Ground-state bootstrap of a soft mode with three components

On the whole of ℝ³, with ħ = 1, H = ½(p_x² + p_y² + p_z²) + V and
  V = 0.25(x² + y² + z²) − (x² + y² + z²)² − 0.5(x²y² + x²z² + y²z²) + 0.5(x² + y² + z²)³ + 0.5xy.
Bound the ground energy E₀ on both sides.

Bounds, including derived ones, are rounded outwards (lower ones down, upper ones up). Widths and growth factors come from the printed numbers.

Expanded, V = 0.5x⁶ + 1.5x⁴y² + 1.5x⁴z² + 1.5x²y⁴ + 3x²y²z² + 1.5x²z⁴ + 0.5y⁶ + 1.5y⁴z² + 1.5y²z⁴ + 0.5z⁶ − x⁴ − 2.5x²y² − 2.5x²z² − y⁴ − 2.5y²z² − z⁴ + 0.25x² + 0.5xy + 0.25y² + 0.25z². The ground state is invariant under z → −z, (x, y) → (−x, −y) and (x, y) → (y, x). The partial derivatives of V are
  V_x = 3x⁵ + 6x³y² + 6x³z² + 3xy⁴ + 6xy²z² + 3xz⁴ − 4x³ − 5xy² − 5xz² + 0.5x + 0.5y
  V_y = 3x⁴y + 6x²y³ + 6x²yz² + 3y⁵ + 6y³z² + 3yz⁴ − 5x²y − 4y³ − 5yz² + 0.5x + 0.5y
  V_z = 3x⁴z + 6x²y²z + 6x²z³ + 3y⁴z + 6y²z³ + 3z⁵ − 5x²z − 5y²z − 4z³ + 0.5z
Stationarity, ⟨[H, O]⟩ = 0, gives
  O = xp_x: ⟨p_x²⟩ = 3⟨x⁶⟩ + 6⟨x⁴y²⟩ + 6⟨x⁴z²⟩ + 3⟨x²y⁴⟩ + 6⟨x²y²z²⟩ + 3⟨x²z⁴⟩ − 4⟨x⁴⟩ − 5⟨x²y²⟩ − 5⟨x²z²⟩ + 0.5⟨x²⟩ + 0.5⟨xy⟩
  O = zp_z: ⟨p_z²⟩ = 3⟨x⁴z²⟩ + 6⟨x²y²z²⟩ + 6⟨x²z⁴⟩ + 3⟨y⁴z²⟩ + 6⟨y²z⁴⟩ + 3⟨z⁶⟩ − 5⟨x²z²⟩ − 5⟨y²z²⟩ − 4⟨z⁴⟩ + 0.5⟨z²⟩
So E₀ = ⟨ε⟩, with ε = 2x⁶ + 6x⁴y² + 6x⁴z² + 6x²y⁴ + 12x²y²z² + 6x²z⁴ + 2y⁶ + 6y⁴z² + 6y²z⁴ + 2z⁶ − 3x⁴ − 7.5x²y² − 7.5x²z² − 3y⁴ − 7.5y²z² − 3z⁴ + 0.5x² + xy + 0.5y² + 0.5z².

Every state has ⟨O†O⟩ ≥ 0, and the ground state also has ⟨O†[H, O]⟩ ≥ 0, as O cannot lower its energy. For O = ∂_x + W, with a polynomial W, these are ⟨P⟩ ≥ 0 and ⟨N⟩ ≥ 0, where
  P = xV_x + W² − W_x, N = ½V_xx − 2WV_x + 0.5|∇W|², and likewise in the other variables.

From below:
  O = ∂_x + 0.6x + 0.3y + 0.5x³ − 0.1x²y + 0.3xy² + 0.4xz² − 0.1y³ − 0.1yz²: P₁ = 3.25x⁶ − 0.1x⁵y + 6.31x⁴y² + 6.4x⁴z² − 0.16x³y³ − 0.18x³yz² + 3.11x²y⁴ + 6.26x²y²z² + 3.16x²z⁴ − 0.06xy⁵ − 0.14xy³z² − 0.08xyz⁴ + 0.01y⁶ + 0.02y⁴z² + 0.01y²z⁴ − 3.4x⁴ + 0.18x³y − 4.7x²y² − 4.52x²z² + 0.06xy³ + 0.12xyz² − 0.06y⁴ − 0.06y²z² − 0.64x² + 1.06xy − 0.21y² − 0.4z² − 0.6
  O = ∂_y + 0.3x + 0.6y − 0.1x³ + 0.3x²y − 0.1xy² − 0.1xz² + 0.5y³ + 0.4yz²: P₂ = 0.01x⁶ − 0.06x⁵y + 3.11x⁴y² + 0.02x⁴z² − 0.16x³y³ − 0.14x³yz² + 6.31x²y⁴ + 6.26x²y²z² + 0.01x²z⁴ − 0.1xy⁵ − 0.18xy³z² − 0.08xyz⁴ + 3.25y⁶ + 6.4y⁴z² + 3.16y²z⁴ − 0.06x⁴ + 0.06x³y − 4.7x²y² − 0.06x²z² + 0.18xy³ + 0.12xyz² − 3.4y⁴ − 4.52y²z² − 0.21x² + 1.06xy − 0.64y² − 0.4z² − 0.6
  O = ∂_z + 0.6z + 0.3x²z + 0.1xyz + 0.3y²z + 0.5z³: P₃ = 3.09x⁴z² + 0.06x³yz² + 6.19x²y²z² + 6.3x²z⁴ + 0.06xy³z² + 0.1xyz⁴ + 3.09y⁴z² + 6.3y²z⁴ + 3.25z⁶ − 4.64x²z² + 0.12xyz² − 4.64y²z² − 3.4z⁴ − 0.3x² − 0.1xy − 0.3y² − 0.64z² − 0.6
  ε − 0.5P₁ − 0.5P₂ − 0.5P₃ = 0.37x⁶ + 0.08x⁵y + 1.29x⁴y² + 1.245x⁴z² + 0.16x³y³ + 0.13x³yz² + 1.29x²y⁴ + 2.645x²y²z² + 1.265x²z⁴ + 0.08xy⁵ + 0.13xy³z² + 0.03xyz⁴ + 0.37y⁶ + 1.245y⁴z² + 1.265y²z⁴ + 0.375z⁶ − 1.27x⁴ − 0.12x³y − 2.8x²y² − 2.89x²z² − 0.12xy³ − 0.18xyz² − 1.27y⁴ − 2.89y²z² − 1.3z⁴ + 1.075x² − 0.01xy + 1.075y² + 1.22z² + 0.9
This is 0.84 plus a sum of squares, whose exact Gram blocks have sizes 3, 8 and 4.
Hence E₀ ≥ 0.84.

Give weight 1 to x, y and z and weight 3 to each momentum. Both conditions, for all O up to a total weight, and stationarity, for products of two such O, form a semidefinite program in the moments. Its least and greatest ⟨H⟩ bound E₀, and its duals are checked exactly. The width between the bounds is relative to the zero-point energy, E₀ − min V ≈ 2.04.

constraints | free moments | lower | upper | width | seconds
⟨V⟩ with position moments only | 19 | −0.8546 | none | — | 0.03
weight 3, without ⟨O†[H, O]⟩ ≥ 0 | 19 | 0.90 | none | — | 0.05
weight 3 (23 operators) | 25 | 0.90 | 2.28 | 0.68 | 0.1
weight 4 (47 operators) | 56 | 1.03 | 1.41 | 0.19 | 0.2
weight 5 (86 operators) | 100 | 1.1729 | 1.209 | 0.018 | 1
weight 6 (150 operators) | 160 | 1.18086 | 1.1831 | 0.0011 | 8
weight 7 (249 operators) | 254 | 1.1814712 | 1.18147681 | 2.8×10⁻⁶ | 36

Trial states give E₀ ≤ 1.257 (Hartree product) and E₀ ≤ 1.181492 (24 oscillator states a variable). The bootstrap's upper bound passes the first at weight 5.

With constraints left out at weight 5, each bound's distance from the opposite end of the best interval, [1.1814712, 1.18147681], grows by the factor in brackets:

restriction | lower | upper
momenta appear in no product | 1.141 (×4.7) | 2.24 (×38)
no O above weight 3 mixes variables | 1.02 (×19) | 2.09 (×33)
no O above weight 3 mixes three variables | 1.1716 (×1.2) | 1.249 (×2.5)
no O of weight 5 acts on x or y | 1.06 (×14) | 1.39 (×7.6)
no O of weight 5 acts on z | 1.115 (×7.8) | 1.35 (×6.1)

The same constraints bound other means. The further columns are uncertified.

mean of | certified at weight 5 | a loose optimum at weight 3, without ⟨O†[H, O]⟩ ≥ 0 | Hartree product state
x² | [0.349, 0.360] | 0.35 | 0.33
z² | [0.343, 0.357] | 0.35 | 0.33
xy | [−0.0401, −0.0300] | −0.022 | 0 within 10⁻⁴
y²z² | [0.1060, 0.1117] | 0.13 | 0.11
x⁴ | [0.310, 0.326] | 0.36 | 0.27
p_x² | [0.799, 0.823] | 0.71 | 0.82

The covariance of x and y is in [−0.0401, −0.0300], so they are anticorrelated. O = x − y − 0.1x³ + 0.1x²y − 0.1xy² − 0.08xz² + 0.1y³ + 0.08yz² has zero mean, ⟨O[H, O]⟩ ≤ 0.7101 and ⟨O²⟩ ≥ 0.5568, so E₁ − E₀ ≤ 1.276 (diagonalization gives 1.249). The harmonic approximation min V + ½Σω, with min V ≈ −0.855 and ω ≈ 0.67, 1.53, 3.71, gives 2.1, which is provably too high.